Four electrons on a sphere

Four electrons move on a continuous sphere of radius R = 1 bohr. In units of R and ħ²/mR², and with angular momenta l, H = Σ½lᵢ² + ΣV over six pairs, with V = 1/r along the chord r. E is the lowest level of symmetry ⁵S°.

Bounds are rounded outwards (lower ones down, upper ones up); a tiny safety margin can shift even round values. Gaps come from the printed numbers.

Shells l = 0, 1, 2, 3, … have energies 0, 1, 3, 6, … This symmetry first occurs in the configuration sp³, and has 1, 1, 1, 1, 1, 1, 1, … multiplets at kinetic energies 3, 7, 10, 11, 12, 13, 15, … So r ≤ 2 gives E ≥ 3 + 6 × 0.5 = 6.

In Legendre polynomials 1/r = ΣPₖ and r = 4/3 − (4/5)P₁ − (4/21)P₂ − … By exchange symmetry and angular momentum J, that state and the first of some other symmetries have these numbers of pairs.
pair | J | ⟨1/r⟩ = ⟨P₀⟩ + ⟨P₁⟩ + … | ⟨r⟩ | ⁵S° | ³S° | ³P° | ¹P°
sp, antisymmetric | 1 | 1 − 1/3 = 2/3 | 8/5 | 3 | 1 | 5/2 | 3/2
sp, symmetric | 1 | 1 + 1/3 = 4/3 | 16/15 | 0 | 2 | 1/2 | 3/2
p², antisymmetric | 1 | 1 + 0 − 1/5 = 4/5 | 48/35 | 3 | 3 | 3/2 | 3/2
p², symmetric | 0 | 1 + 0 + 2/5 = 7/5 | 44/35 | 0 | 0 | 2/3 | 2/3
p², symmetric | 2 | 1 + 0 + 1/25 = 26/25 | 232/175 | 0 | 0 | 5/6 | 5/6
For ⁵S°, first order is 3 + 1 × (2.0000 + 2.4000), so E ≤ 7.401. Bazley's V ≥ Π(ΠV⁻¹Π)⁻¹Π, with Π projecting on this configuration, puts 1/⟨r⟩ for ⟨1/r⟩, giving 3 + 1 × (1.8750 + 2.1875) ≈ 7.063, but the untouched levels start at 7, so only that much is proved.

Projecting V + c on all products under a kinetic cut leaves the others above cut − 6c. For example 1/(V + 4.6) ≈ 0.182 − 0.0244P₁ − 0.0184P₂ − 0.0146P₃ − … Against Rayleigh–Ritz there, relative to the Coulomb shift 4.35:
cut | multiplets | c | lower | upper | gap | time
12 | 4 | 0.7 | 7.313 | 7.354 | 0.94% | 40 ms
18 | 10 | 1.7 | 7.333 | 7.349 | 0.37% | 0.10 s
25 | 21 | 2.9 | 7.3409 | 7.3472 | 0.14% | 0.36 s
35 | 44 | 4.6 | 7.3436 | 7.3467 | 0.071% | 2.3 s
At the last cut c = 0 would give 7.3390. Altogether 7.3436 ≤ E ≤ 7.3467. In the trial state's main configurations, the projected (and trial) state has weight 0.990 (0.990) in sp³ and 0.009 (0.009) in spd², and its pairs average P₁ ≈ −0.189 (−0.190), P₂ ≈ −0.108 (−0.108) and P₃ ≈ 0.011 (0.011).

The same method encloses those other symmetries' lowest levels.
symmetry | first in | first order | lowest level | against E
³S° | sp³ | 3 + 1 × (0.6667 + 2.6667 + 2.4000) ≈ 8.733 | [8.25, 8.37] | 0.9033 to 1.0264 above
³P° | sp³ | 3 + 1 × (1.6667 + 0.6667 + 1.2000 + 0.9333 + 0.8667) ≈ 8.333 | [7.90, 8.02] | 0.5533 to 0.6764 above
¹P° | sp³ | 3 + 1 × (1.0000 + 2.0000 + 1.2000 + 0.9333 + 0.8667) ≈ 9.000 | [8.39, 8.54] | 1.0433 to 1.1964 above